A donor in a parabolic dot

The confinement has ω_x = 0.25, ω_y = 0.5 and ω_z = 2. In effective atomic units and without spin, H = ½p² + 0.03125x² + 0.125y² + 2z² − 1/r. Enclose E, the lowest level with even parity under x → −x, odd parity under y → −y and even parity under z → −z, in the 3D continuum.

Bounds, including intermediate ones, are rounded outwards (lower ones down, upper ones up). Gaps and percentages come from the printed numbers.

Expanded, H = H₀ − 1/r with H₀ = ½p² + 0.03125x² + 0.125y² + 2z². Its normal modes have Ω = 0.25 along x; Ω = 0.5 along y, with one quantum of 0.5 for the odd parity; Ω = 2 along z. So its spectrum in the sector starts at E₀ = 1.875.

Dropping the harmonic terms leaves the Coulomb level n = 2, so E ≥ −1/8. Giving 0.165p² to the attraction puts its level n = 2 at −0.125/0.33. Then H₀ − 0.165p² starts at 1.875·√0.67 ≥ 1.5347. Together, E ≥ 1.1559. From above, the trial function r e^(−λr) with nℓ, abs(m) = 2p, 1 has ⟨H⟩ = 0.5λ² − 0.5λ + (231/64)/λ², and λ = 1.8 gives E ≤ 1.8341.

To prove E ≥ ε, show that H − ε has no negative eigenvalue. For a share t of the kinetic energy, write H − ε = [t(p² + λ²)/2 − 1/r] + W. The bracket is diagonal in the Sturmians, which are Coulomb functions with the common exponent λ and ⟨1/r⟩ = 1. Its entries are tλn − 1, with n = radial nodes + ℓ + 1, so only the first few are negative. If W ≥ 0, then W ≥ WP(PWP)⁻¹PW for any projector P (Aronszajn), and with P on a few Sturmians that leaves a finite matrix. For one function φ, with w = ⟨s, Wφ⟩ on each Sturmian s, the determinant changes sign, so that one negative eigenvalue is lifted, if ⟨φ, Wφ⟩ + Σw²/(tλn − 1) < 0. Sturmians left out of a table have w = 0.

Take t = 0.19, λ = 2.2 and ε = 1.227. Then H₀ − 0.095p² starts at 1.875·√0.81 ≥ 1.6875. That is at least ε + tλ²/2 = 1.6868, so W ≥ 0. For the single Sturmian φ with nℓ, abs(m) = 2p, 1,
  Wφ = [3.564/r − 3.647 + 0.03125x² + 0.125y² + 2z²]φ.
The table has each operator's element between s and φ at λ = 1. By scaling, w is their sum with the weights −3.647/2.2 ≈ −1.6577, 0.03125/2.2³ ≈ 0.0029348, 0.125/2.2³ ≈ 0.011739 and 2/2.2³ ≈ 0.18783, plus 3.564 for s = φ.
s (nℓ, abs(m)) | overlap | x² | y² | z² | w | tλn − 1 | w²/(tλn − 1)
2p, 1 | 2 | 3 | 9 | 3 | 0.9265 | −0.164 | −5.234
3p, 1 | −1 | −9/2 | −27/2 | −9/2 | 0.6408 | 0.254 | 1.617
4p, 1 | 0 | 9√10/10 | 27√10/10 | 9√10/10 | 0.6432 | 0.672 | 0.6156
4f, 3 | 0 | 6 | −6 | 0 | −0.05283 | 0.672 | 0.0042
4f, 1 | 0 | −2√15/5 | −6√15/5 | 8√15/5 | 1.105 | 0.672 | 1.817
5p, 1 | 0 | −3√5/10 | −9√5/10 | −3√5/10 | −0.1516 | 1.09 | 0.02108
5f, 3 | 0 | −3√2/2 | 3√2/2 | 0 | 0.01868 | 1.09 | 3.2e-4
5f, 1 | 0 | √30/10 | 3√30/10 | −2√30/5 | −0.3906 | 1.09 | 0.1400
The last column and ⟨φ, Wφ⟩ = 0.9265 add up to −0.092 < 0. That lifts the bracket's only negative entry, so E ≥ 1.227.

Now P takes all Sturmians with n ≤ N. The upper bound is Rayleigh–Ritz's in the same shells, with its own λ, and both are checked in interval arithmetic.
N | functions | λ | t | lower | upper | gap/binding | seconds, given λ
2 | 1 | 2.2 | 0.19 | 1.227 | 1.84 | 1.0 | 0.01
3 | 2 | 1.7 | 0.256 | 1.246 | 1.71 | 0.78 | 0.01
4 | 5 | 2.4 | 0.159 | 1.261 | 1.39 | 0.22 | 0.02
6 | 14 | 3 | 0.1102 | 1.2717 | 1.303 | 0.053 | 0.02
8 | 30 | 3 | 0.1094 | 1.2771 | 1.2838 | 0.011 | 0.03
11 | 70 | 3 | 0.1091 | 1.27865 | 1.27976 | 0.0019 | 0.08
15 | 168 | 4 | 0.06657 | 1.278923 | 1.278978 | 9.2e-5 | 0.3
21 | 440 | 5 | 0.04432 | 1.2789470 | 1.2789490 | 3.4e-6 | 3
The binding energy obeys 0.5960510 ≤ E₀ − E ≤ 0.5960530, and relative gaps use its lower end. The earlier lower bounds fall short of the best upper one by 236% (free atom), 21% (shared kinetic energy) and 8.7% (one-function projection).

Keeping only the lowest angular momenta, at N = 15 and the same λ, with t searched afresh:
max ℓ | its weight in ψ at N = 21 (uncertified) | lower | upper
1 | 0.8579 | 1.209 | 1.67
3 | 0.1215 | 1.264 | 1.361
5 | 0.0175 | 1.2751 | 1.297
7 | 0.0026 | 1.2779 | 1.2826
9 | 3.9e-4 | 1.27868 | 1.27966

The best Ritz function's moments (uncertified), with the first trial's in brackets, are ⟨1/r⟩ ≈ 0.659 (0.900), ⟨x²⟩ ≈ 1.11 (0.463), ⟨y²⟩ ≈ 2.30 (1.39) and ⟨z²⟩ ≈ 0.241 (0.463).

Other levels, bounded the same way:
sector | level | lower | upper | level − E ≥ | ≤
even in x, even in y, even in z | 1 | 0.23400 | 0.23409 | −1.04495 | −1.04485
even in x, even in y, odd in z | 1 | 2.60744 | 2.60745 | 1.32849 | 1.32851
odd in x, even in y, even in z | 1 | 1.10428 | 1.10431 | −0.17467 | −0.17463

Varying a factor on the confining frequencies:
factor | E₀ | binding at least | at most
0.3 | 0.5625 | 0.35658 | 0.35659
0.7 | 1.3125 | 0.50912 | 0.50914
1 | 1.875 | 0.59605 | 0.59606
1.4 | 2.625 | 0.69381 | 0.69383